Ground-state bootstrap of a circuit of four Josephson junctions on three islands

Superconducting islands 1, 2 and 3 and the ground, 0, are joined by the junctions 1–0, 1–2, 1–3 (two pairs at a time) and 2–0. A junction of the default area, 1, has capacitance C and Josephson energy 15, in units of e²/2C. A further capacitance C joins each of 1–2 and 2–3. H = 4nᵀc⁻¹n + V, where c is the capacitance matrix in units of C, nⱼ = −i ∂/∂φⱼ counts Cooper pairs, with no cut-off, and
  V = −15 cos φ₁ − 15 cos φ₂ − 15 cos(φ₁ − φ₂) − 15 cos(2φ₁ − 2φ₃).
Bound the ground energy E₀ on both sides.

Bounds are rounded outwards (lower ones down, upper ones up). Gaps and growth factors come from the printed numbers.

Here c = [4, −2, −1; −2, 4, −1; −1, −1, 2], so the charging energy is (7n₁² + 10n₁n₂ + 12n₁n₃ + 7n₂² + 12n₂n₃ + 12n₃²)/3. The ground state is invariant under φ₃ → φ₃ + π and (φ₁, φ₂, φ₃) → (−φ₁, −φ₂, −φ₃). For an angle θ, write i[H, θ] = 2κm with [θ, m] = i, and V′ = i[m, V]. The stationarity of m sin tθ is the recursion 2κt⟨m cos tθ m⟩ = ⟨V′ sin tθ⟩ − ½κt³⟨cos tθ⟩. For instance, at t = 1:
  θ = 2φ₁ − 2φ₃: κ = 28/3, m = (n₁ − n₂ − 6n₃)/14, V′ = (15 sin φ₁ − 15 sin φ₂ + 30 sin(φ₁ − φ₂) + 210 sin(2φ₁ − 2φ₃))/14
    ⟨m cos θ m⟩ = (630 + 45⟨cos(φ₁ − 2φ₃)⟩ − 392⟨cos(2φ₁ − 2φ₃)⟩ + 90⟨cos(φ₁ + φ₂ − 2φ₃)⟩ − 45⟨cos(3φ₁ − 2φ₃)⟩ + 45⟨cos(2φ₁ + φ₂ − 2φ₃)⟩ − 45⟨cos(2φ₁ − φ₂ − 2φ₃)⟩ − 90⟨cos(3φ₁ − φ₂ − 2φ₃)⟩ − 630⟨cos(4φ₁ − 4φ₃)⟩)/1568
  θ = φ₁: κ = 7/3, m = (7n₁ + 5n₂ + 6n₃)/7, V′ = (105 sin φ₁ + 75 sin φ₂ + 30 sin(φ₁ − φ₂) + 30 sin(2φ₁ − 2φ₃))/7
    ⟨m cos θ m⟩ = (315 − 49⟨cos φ₁⟩ + 90⟨cos φ₂⟩ − 315⟨cos 2φ₁⟩ − 225⟨cos(φ₁ + φ₂)⟩ + 225⟨cos(φ₁ − φ₂)⟩ − 90⟨cos(2φ₁ − φ₂)⟩ + 90⟨cos(φ₁ − 2φ₃)⟩ − 90⟨cos(3φ₁ − 2φ₃)⟩)/196

For a real periodic F, H is the local energy ε = (H exp F)/exp F plus a positive form in the operators ∂ⱼ − ∂ⱼF. Take
  F = 1.3 cos φ₁ + 1.3 cos φ₂ + 1.7 cos(φ₁ − φ₂) + 0.8 cos(2φ₁ − 2φ₃)
  ∂₁F = −1.3 sin φ₁ − 1.7 sin(φ₁ − φ₂) − 1.6 sin(2φ₁ − 2φ₃)
  ∂₂F = −1.3 sin φ₂ + 1.7 sin(φ₁ − φ₂)
  ∂₃F = 1.6 sin(2φ₁ − 2φ₃)
  ε = (−5314 − 8064 cos φ₁ − 8064 cos φ₂ + 1183 cos 2φ₁ + 1690 cos(φ₁ + φ₂) − 9330 cos(φ₁ − φ₂) + 1183 cos 2φ₂ + 884 cos(2φ₁ − φ₂) − 416 cos(φ₁ − 2φ₃) + 884 cos(φ₁ − 2φ₂) − 4520 cos(2φ₁ − 2φ₃) + 1156 cos(2φ₁ − 2φ₂) − 1088 cos(φ₁ + φ₂ − 2φ₃) + 416 cos(3φ₁ − 2φ₃) − 416 cos(2φ₁ + φ₂ − 2φ₃) + 416 cos(2φ₁ − φ₂ − 2φ₃) + 1088 cos(3φ₁ − φ₂ − 2φ₃) + 1792 cos(4φ₁ − 4φ₃))/600
A sum of squares proves ε ≥ −46.6, so E₀ ≥ −46.6. With more harmonics,
  F = 1.62 cos φ₁ + 1.62 cos φ₂ − 0.16 cos(φ₁ + φ₂) + 1.3 cos(φ₁ − φ₂) + 0.91 cos(2φ₁ − 2φ₃) − 0.04 cos(4φ₁ − 4φ₃)
  ε = (−168705 − 173808 cos φ₁ − 173808 cos φ₂ + 45927 cos 2φ₁ + 46410 cos(φ₁ + φ₂) − 264610 cos(φ₁ − φ₂) + 45927 cos 2φ₂ − 15552 cos(2φ₁ + φ₂) + 21060 cos(2φ₁ − φ₂) − 15552 cos(φ₁ + 2φ₂) − 14742 cos(φ₁ − 2φ₃) + 21060 cos(φ₁ − 2φ₂) + 1536 cos(2φ₁ + 2φ₂) − 87408 cos(2φ₁ − 2φ₃) + 16900 cos(2φ₁ − 2φ₂) − 23660 cos(φ₁ + φ₂ − 2φ₃) + 14742 cos(3φ₁ − 2φ₃) − 14742 cos(2φ₁ + φ₂ − 2φ₃) + 14742 cos(2φ₁ − φ₂ − 2φ₃) + 23660 cos(3φ₁ − φ₂ − 2φ₃) + 1296 cos(3φ₁ − 4φ₃) + 35567 cos(4φ₁ − 4φ₃) + 2080 cos(3φ₁ + φ₂ − 4φ₃) − 1296 cos(5φ₁ − 4φ₃) + 1296 cos(4φ₁ + φ₂ − 4φ₃) − 1296 cos(4φ₁ − φ₂ − 4φ₃) − 2080 cos(5φ₁ − φ₂ − 4φ₃) − 10192 cos(6φ₁ − 6φ₃) + 448 cos(8φ₁ − 8φ₃))/15000
Now ε ≥ −45.4, so E₀ ≥ −45.4.

At level L, an operator O combines products of up to L of V's exponentials, and of up to L − 1 with one nⱼ. Every state has ⟨O†O⟩ ≥ 0, and the ground state is stationary and has ⟨O†[H, O]⟩ ≥ 0 too. The least and greatest ⟨H⟩ that they allow bound E₀, by exactly checked semidefinite duals. The gap is from the lower bound to the best trial energy, relative to the zero-point energy, E₀ − min V ≈ 16.6.

L | operators | lower, from ⟨O†O⟩ alone | lower | upper | gap | seconds
1 | 12 | −44.8 | −44.5 | none | 0.067 | 0.1
2 | 62 | −43.50 | −43.407 | −40.7 | 0.0012 | 7

Trial states give E₀ ≤ −36.5 (a product state) and E₀ ≤ −43.387 (all |nⱼ| ≤ 13). With constraints left out at level 2:

restriction | lower | distance from the best trial energy grows by
only multiples of one term's angle | −43.415 | ×1.4
⟨O†[H, O]⟩ ≥ 0 only at level 1, stationarity kept | −43.49 | ×5.2
no new operator uses 2φ₁ − 2φ₃ | −44.09 | ×35
no new operator uses φ₁ − φ₂ | −43.414 | ×1.4
no new operator uses φ₂ | −43.409 | ×1.1

The constraints bound other means too. The last two columns are uncertified.

mean of | certified at level 2, with ⟨H⟩ ≤ the trial energy | an optimum of ⟨O†O⟩ ≥ 0 at level 1 | product state
cos φ₁ | [0.88715, 0.88808] | 0.89 | 0.93
cos(φ₁ − φ₂) | [0.91532, 0.91628] | 0.92 | 0.83
cos(2φ₁ − 2φ₃) | [0.709, 0.726] | 0.73 | 0.38
cos φ₂ | [0.88715, 0.88808] | 0.89 | 0.90
n₁² | [2.753, 2.820] | 2.34 | 1.62
n₁n₂ | [−0.893, −0.871] | −0.83 | 0 within 10⁻⁴
n₃² | [1.47, 1.59] | 1.17 | 0.60

The harmonic approximation min V + ½Σω, with min V ≈ −60 and ω ≈ 7.04, 10.95, 17.04, gives −42.485, which is provably too high.